The bottom of a frustrated band on an infinite decorated chain of four sites per cell

The operator cᵢ† puts a particle on site i. H is the sum of h over all shifts of the site numbers by multiples of 4. Enclose the lowest one-particle energy E₀ for
  (a) h = (−c₁†c₂ − c₁†c₃ − c₁†c₄ − c₂†c₆ + 2c₄†c₆ + h.c.) + c₁†c₁ + 2c₂†c₂
  (b) h = (−c₁†c₂ + c₁†c₃ − c₁†c₄ − 2c₂†c₆ + c₄†c₆ + h.c.)
  (c) h = (−c₁†c₂ − c₁†c₃ + c₁†c₄ + c₂†c₆ + c₄†c₆ + h.c.) + c₂†c₂ + c₃†c₃ + c₄†c₄

Bounds are rounded outwards (lower ones down, upper ones up). Percentages come from the rounded numbers as printed.

(a) For amplitudes that gain a phase z = exp(ik) per cell, H becomes
  [1, −1, −1, −1]
  [−1, 2 − z − z⁻¹, 0, 2z⁻¹]
  [−1, 0, 0, 0]
  [−1, 2z, 0, 0]
Making every hopping negative can only lower E₀, as replacing ψ by |ψ| shows. The least ratio Hψ/ψ of any positive ψ is then a lower bound (Barta). With all hoppings negative and z = 1, (5, 8, 2, 8) goes to (−13, −21, −5, −21), so E₀ ≥ −21/8 ≥ −2.63.

With the true signs, and x = cos k in [−1, 1], the leading minors of H + 2 are
  3
  −6x + 11 ≥ 5, least at x = 1
  −10x + 18 ≥ 8, least at x = 1
  −8x + 8 ≥ 0, least at x = 1
The last is never negative and the others are positive, so by Sylvester's criterion E₀ ≥ −2. The determinant reaches 0. The bounds meet, so E₀ = −2.

(b) Now H(z) is
  [0, −1, 1, −1]
  [−1, −2z − 2z⁻¹, 0, z⁻¹]
  [1, 0, 0, 0]
  [−1, z, 0, 0]
With all hoppings negative and z = 1, (2, 6, 1, 2) goes to (−9, −28, −2, −8), so E₀ ≥ −14/3 ≥ −4.67.

With the true signs, the leading minors of H + 4.4 are
  4.4
  −17.6x + 18.36 ≥ 0.76, least at x = 1
  −73.44x + 76.384 ≥ 2.944, least at x = 1
  −296.736x + 298.3696 ≥ 1.6336, least at x = 1
So E₀ ≥ −4.4. But det(H + 4.3) = −275.028x + 268.9201 is −6.1079 at x = 1, so a level lies below −4.3.

Hence −4.4 ≤ E₀ ≤ −4.3, a gap of 2.3% of the upper bound's depth below the spectrum's mean (at 0). Numerically (uncertified) E₀ ≈ −4.3801, so the upper bound has 80% of the slack.

(c) Now H(z) is
  [0, −1, −1, 1]
  [−1, 1 + z + z⁻¹, 0, z⁻¹]
  [−1, 0, 1, 0]
  [1, z, 0, 1]
With all hoppings negative and z = 1, (6, 7, 2, 4) goes to (−13, −17, −4, −9), so E₀ ≥ −17/7 ≥ −2.43.

With the true signs, the leading minors of H + 1.8 are
  1.8
  3.6x + 4.04 ≥ 0.44, least at x = −1
  8.08x + 8.512 ≥ 0.432, least at x = −1
  11.424x + 11.9536 ≥ 0.5296, least at x = −1
So E₀ ≥ −1.8. But det(H + 1.7) = 8.586x + 8.0011 is −0.5849 at x = −1, so a level lies below −1.7.

Hence −1.8 ≤ E₀ ≤ −1.7, a gap of 4.1% of the upper bound's depth below the spectrum's mean (at 3/4). Numerically E₀ ≈ −1.7566, so the upper bound has 57% of the slack.